Rydberg blockade on an 8-site patch of the square lattice, at detuning Δ = 0

8 atoms sit on a square grid of spacing 1 (dots are empty):
  .  1
  2  3
  4  5
  6  7
  .  8
A radius of 1.2 blockades 9 pairs: 1–3, 2–3, 2–4, 3–5, 4–5, 4–6, 5–7, 6–7, 7–8. No such pair may be doubly excited. In units of half the Rabi frequency, H = −Σ σˣᵢ − Δk on the allowed configurations, where k counts excited atoms and Δ = 0. Bound the lowest energy E₀.

Bounds, including those on Hψ/ψ, ⟨k⟩ and the cliques' levels, are rounded outwards (lower ones down, upper ones up). Widths come from the printed bounds.

Keeping the blockade only inside the cliques {1,3}, {2,4}, {5}, {6}, {7,8} enlarges the space, which can only lower the energy. Each clique is then a superatom whose drive grows as √size, with lowest level −√2 > −1.415 and −√1 = −1, so E₀ ≥ −3×1.415 − 2×1 = −6.245.

Off-diagonal elements are ≤ 0, so E₀ ≥ min Hψ/ψ for any ψ > 0 (Barta). The N(k) configurations with k excitations leave at most F(k) atoms free to be excited. Take ψ = 0.79ᵏ. Then Hψ/ψ (last column) is lowest for an excited set that leaves the most free:
k | N | such a set | its free atoms | F | −k/0.79 − 0.79F ≥
0 | 1 | {} | {1…8} | 8 | −6.32
1 | 8 | {1} | {2,4…8} | 6 | −6.01
2 | 19 | {1,2} | {5,6,7,8} | 4 | −5.7
3 | 16 | {1,2,5} | {6,8} | 2 | −5.38
4 | 5 | {1,2,5,6} | {8} | 1 | −5.86
5 | 1 | {1,2,5,6,8} | {} | 0 | −6.33
So this ψ gives E₀ ≥ −6.33. From above, ψ = 0.75ᵏ weights the rows by N×0.5625ᵏ ≈ 1, 4.50, 6.01, 2.85, 0.501, 0.0563. The unrounded weights give ⟨k⟩ ≥ 1.833, so E₀ ≤ −(2/0.75)⟨k⟩ ≤ −4.88.

Now let ψ be any function of k. Barta gives E₀ ≥ −5.73 if every ratio r(k) = ψ(k+1)/ψ(k) has F(k)r(k) ≤ 5.73 − k/r(k−1). Rounding each down:
  r(0) = 5.73/8 → 0.716
  r(1) = (5.73 − 1/0.716)/6 → 0.722
  r(2) = (5.73 − 2/0.722)/4 → 0.739
  r(3) = (5.73 − 3/0.739)/2 → 0.835
  r(4) = (5.73 − 4/0.835)/1 → 0.939
and finally 5.73 − 5/0.939 ≈ 0.41 ≥ 0. This is a tridiagonal eigenproblem with squared off-diagonals (k+1)F(k) = 8, 12, 12, 8, 5. Rayleigh's upper bound replaces F(k) by its mean (k+1)N(k+1)/N(k), giving 8, 2²×19/8 ≈ 9.50, 3²×16/19 ≈ 7.58, 4²×5/16 ≈ 5.00, 5²×1/5 ≈ 5.00.

Or each excited atom brings its own factor:
atoms | neighbours | factor | true occupation ≈
1, 8 | 1: {3} | 0.86 | 0.45
2, 6 | 2: {3,4} | 0.86 | 0.41
3, 7 | 3: {1,2,5} | 0.51 | 0.03
4 | 4: {2,5,6} | 0.51 | 0.04
5 | 5: {3,4,7} | 0.86 | 0.38
Of the 50 configurations, none is worse than the first of these three:
  {3,4,7} excited, none free: −3/0.51 ≥ −5.883
  none excited, all free: −5×0.86 − 3×0.51 ≥ −5.830
  {1,2,5,6,8} excited, none free: −5/0.86 ≥ −5.814
So E₀ ≥ −5.883, against −6.33 with one factor.

Barta's and Rayleigh's bounds, each optimized separately, with parameters counted after symmetry and widths relative to the 5.1745 that driving provably gains:
  ψ(k), from the two tridiagonal eigenvalues (5 parameters): [−5.7222, −4.9358], 15%
  a factor per excited atom (5 parameters): [−5.8310, −5.1613], 13%
  × a function of k (9 parameters): [−5.4566, −5.1669], 5.6%
  × a factor per free atom (13 parameters): [−5.2160, −5.1738], 0.82%
  × pair factors at distance 2 in the blockade graph (18 parameters): [−5.1934, −5.1740], 0.37%
  eigenvector (all 50 configurations): [−5.1746, −5.1745]

Elsewhere ψ(k) gives [−1.80, −1.71] at Δ = −4, [−12.15, −11.81] at Δ = 2 and [−100.25, −100.24] at Δ = 20. For large Δ the ends approach −5Δ − 5/Δ and −5Δ − 5.00/Δ.